Extended Bose–Hubbard model on the zigzag chain at fixed chemical potential: moment bootstrap

Each site of the infinite zigzag chain (short bonds join i to i + 1, and long bonds i to i + 2) holds any number of bosons, n = b†b. A site has 2 short bonds and 2 long bonds.
H = −Σ_short (b_i†b_j + h.c.) − ½ Σ_long (b_i†b_j + h.c.) + 3 Σ_short n_i n_j + (3/2) Σ_long n_i n_j + 6 Σ n_i(n_i − 1) − 18 Σ n_i.
Bound e, the lowest energy per site over all particle numbers.

Bounds and proved ranges are rounded outwards (lower ends down, upper ends up). Gaps come from the rounded bounds.

For a first lower bound, dropping (b_i − b_j)†(b_i − b_j) ≥ 0 and n_i n_j ≥ 0 from every bond leaves 6n(n − 1) − 21n on each site. For n = 0, 1, 2, … this convex function starts 0, −21, −30, −27, −12, so e ≥ −30.

Trial states give the upper bounds −14.144 from a mean-field product with ⟨n⟩ = 1.18 and |⟨b⟩| = 0.81; −14.432 from a product of clusters of 4 sites; −14.510, −14.617, −14.629 and −14.632 from matrix-product states of bond dimension 2, 4, 8 and 12.

The bootstrap works with the moments of a large periodic lattice's ground state, which stays a ground state when averaged over the space group, complex conjugation and the global phase. Let 1 be a neighbour of site 0 across a short bond and 2 be a neighbour across a long bond, and average over the choices. Then
e = −18⟨n⟩ + 6⟨b†²b²⟩ − 2⟨b₀†b₁⟩ − ⟨b₀†b₂⟩ + 3⟨n₀n₁⟩ + (3/2)⟨n₀n₂⟩.
Minimizing this under constraints that the ground state obeys gives a lower bound. For any operators O, the matrix ⟨O†O′⟩ is positive (positivity), and ⟨[H, O]⟩ = 0 (stationarity). As no O can lower the energy, the matrix G(O, O′) = ½⟨O†[H, O′] + O′†[H, O]⟩ is positive too (stability). For example,
G(b, b) = 18⟨n⟩ − 12⟨b†²b²⟩ + 2⟨b₀†b₁⟩ + ⟨b₀†b₂⟩ − 6⟨n₀n₁⟩ − 3⟨n₀n₂⟩
G(b†, b†) = −18 + 15⟨n⟩ + 12⟨b†²b²⟩ − 2⟨b₀†b₁⟩ − ⟨b₀†b₂⟩ + 6⟨n₀n₁⟩ + 3⟨n₀n₂⟩
G(n, n) = 2⟨b₀†b₁⟩ + ⟨b₀†b₂⟩
G(b², b²) = 24⟨b†²b²⟩ − 24⟨b†³b³⟩ + 4⟨b₀†²b₀b₁⟩ + 2⟨b₀†²b₀b₂⟩ − 12⟨b₀†²b₁†b₀²b₁⟩ − 6⟨b₀†²b₂†b₀²b₂⟩
G(b†b², b†b²) = 6⟨b†²b²⟩ − 18⟨b†³b³⟩ − 12⟨b†⁴b⁴⟩ + 4⟨b₀†²b₀b₁⟩ + 2⟨b₀†²b₀b₂⟩ − 6⟨b₀†²b₁†b₀²b₁⟩ − 3⟨b₀†²b₂†b₀²b₂⟩ + 2⟨b₀†³b₀²b₁⟩ + ⟨b₀†³b₀²b₂⟩ − 6⟨b₀†³b₁†b₀³b₁⟩ − 3⟨b₀†³b₂†b₀³b₂⟩
G(b†², b†²) = −48 + 84⟨n⟩ + 120⟨b†²b²⟩ + 24⟨b†³b³⟩ − 8⟨b₀†b₁⟩ − 4⟨b₀†b₂⟩ + 48⟨n₀n₁⟩ + 24⟨n₀n₂⟩ − 4⟨b₀†²b₀b₁⟩ − 2⟨b₀†²b₀b₂⟩ + 12⟨b₀†²b₁†b₀²b₁⟩ + 6⟨b₀†²b₂†b₀²b₂⟩
G(b, b†b²) = 6⟨b†²b²⟩ − 12⟨b†³b³⟩ + 2⟨b₀†²b₀b₁⟩ + ⟨b₀†²b₀b₂⟩ − 6⟨b₀†²b₁†b₀²b₁⟩ − 3⟨b₀†²b₂†b₀²b₂⟩

The first rung is positivity for the operators 1, b₀², b₀³, and b, b† and n on site 0 and its 4 neighbours. Later rungs add stationarity and stability, which grow with the moments in use, and these groups of operators with their adjoints (not counting any that the first rung has):
hops (8 operators): b_i†b_j, n_j on bonds at site 0
far (48 operators): b within seven steps
two-step (20 operators): b_i†b_k for two-step paths that contain site 0, other than the hops
cubics (42 operators): b_i, n_i b_i, n_i b_j, b_i†b_j² on the hops' bonds
pairs (17 operators): b_i², b_i b_j there
quartics (25 operators): b_i†²b_i², b_i†²b_i b_j, n_i n_j there
integers: ⟨O†(n₀ − m)(n₀ − m − 1)O′⟩ is positive, for m = 0…3 and O of degree 2 or less
Each dual certificate is checked in interval arithmetic. Its residual is controlled by a priori bounds ⟨b†ᵏbᵏ⟩ ≤ 2.8, 4.9, 6.4, 5.7, … for k = 1, 2, …, which follow from G(bᵏ, bᵏ) ≥ 0.

Each row keeps the earlier constraints. Where there was a choice, the first column shows the gap that each candidate would leave, and the best was taken. Gaps to −14.632 are relative to the size of the best trial state's hopping energy, which is 2.45.
gap if added | added | moments | largest matrix | e ≥ | gap | seconds (other candidates excluded)
– | first rung | 11 | 6 | −17.358 | 111% | 0.03
– | stationarity and stability | 29 | 6 | −17.358 | 111% | 0.02
hops 24%, far 111%, two-step 30%, cubics 33%, pairs 111%, quartics 82%, integers 84% | hops | 114 | 14 | −15.218 | 24% | 0.04
far 24%, two-step 19%, cubics 18%, pairs 19%, quartics 13%, integers 24% | quartics | 271 | 39 | −14.950 | 13% | 0.1
far 13%, two-step 9.9%, cubics 12%, pairs 13%, integers 12% | two-step | 399 | 59 | −14.875 | 9.9% | 0.3
far 9.8%, cubics 9.3%, pairs 9.7%, integers 9.5% | cubics | 773 | 59 | −14.859 | 9.3% | 2
far 7.8%, pairs 9.2%, integers 8.8% | far | 2002 | 59 | −14.823 | 7.8% | 11
pairs 7.8%, integers 7.3% | integers | 2018 | 59 | −14.812 | 7.3% | 11
– | pairs | 2019 | 59 | −14.810 | 7.3% | 15
The last rung has 165 stationarity equations. Its gap is 16% without stability, 9.8% without quartics, 9.6% without hops, 9.1% without cubics, 8.8% without two-step, 8.7% without far, 7.8% without integers, 7.4% without stationarity and still 7.3% without pairs.

Some optimal moments of the first and last rungs follow. They are uncertified, and quantities at an optimum use their unrounded values. Extremizing a moment on the last rung, with the energy held below the best trial state's, proves a range for it. A dash marks a first-rung moment that isn't in e, or a range that wasn't calculated.
moment | first rung | last rung | proved range
⟨n⟩ | 1.29 | 1.21 | 1.09 to 1.33
⟨b†²b²⟩ | 0.37 | 0.54 | 0.31 to 0.77
⟨b₀†b₁⟩ | 1.29 | 0.86 | 0.65 to 1.02
⟨b₀†b₂⟩ | 1.286 | 0.754 | –
⟨n₀n₁⟩ | 1.653 | 1.363 | –
⟨b†³b³⟩ | – | 0.046 | –
At the last optimum, G(b, b†b²)² ≤ G(b, b) G(b†b², b†b²) reads 0.0605² ≤ 5.38 × 1.58. The density is strictly between 1 and 2, which excludes a Mott insulator of integer filling. In all, −14.810 ≤ e ≤ −14.632. Fitted to the last rung's moments, the operator A ≈ b₀ + 1.4n₀b₀ − 0.76 Σ_short b_j + 0.22 Σ_long b_j + 0.077n₀ Σ_short b_j − 0.029n₀ Σ_long b_j − 0.99 Σ_short n_j b_j + 0.29 Σ_long n_j b_j has ⟨A†A⟩ = 0.020 before rounding, against 1.2 for its first term alone, so its square is a nearly tight constraint.

With stationarity, stability, hops, quartics and two-step added, at other chemical potentials:
coefficient of Σ n | e ≥ | trial state's e | ⟨n⟩
−12 | −8.49 | −8.24 | 0.78 to 1.06
−15 | −11.47 | −11.25 | 0.92 to 1.20
−21 | −18.75 | −18.47 | 1.20 to 1.50
−24 | −23.09 | −22.76 | 1.34 to 1.65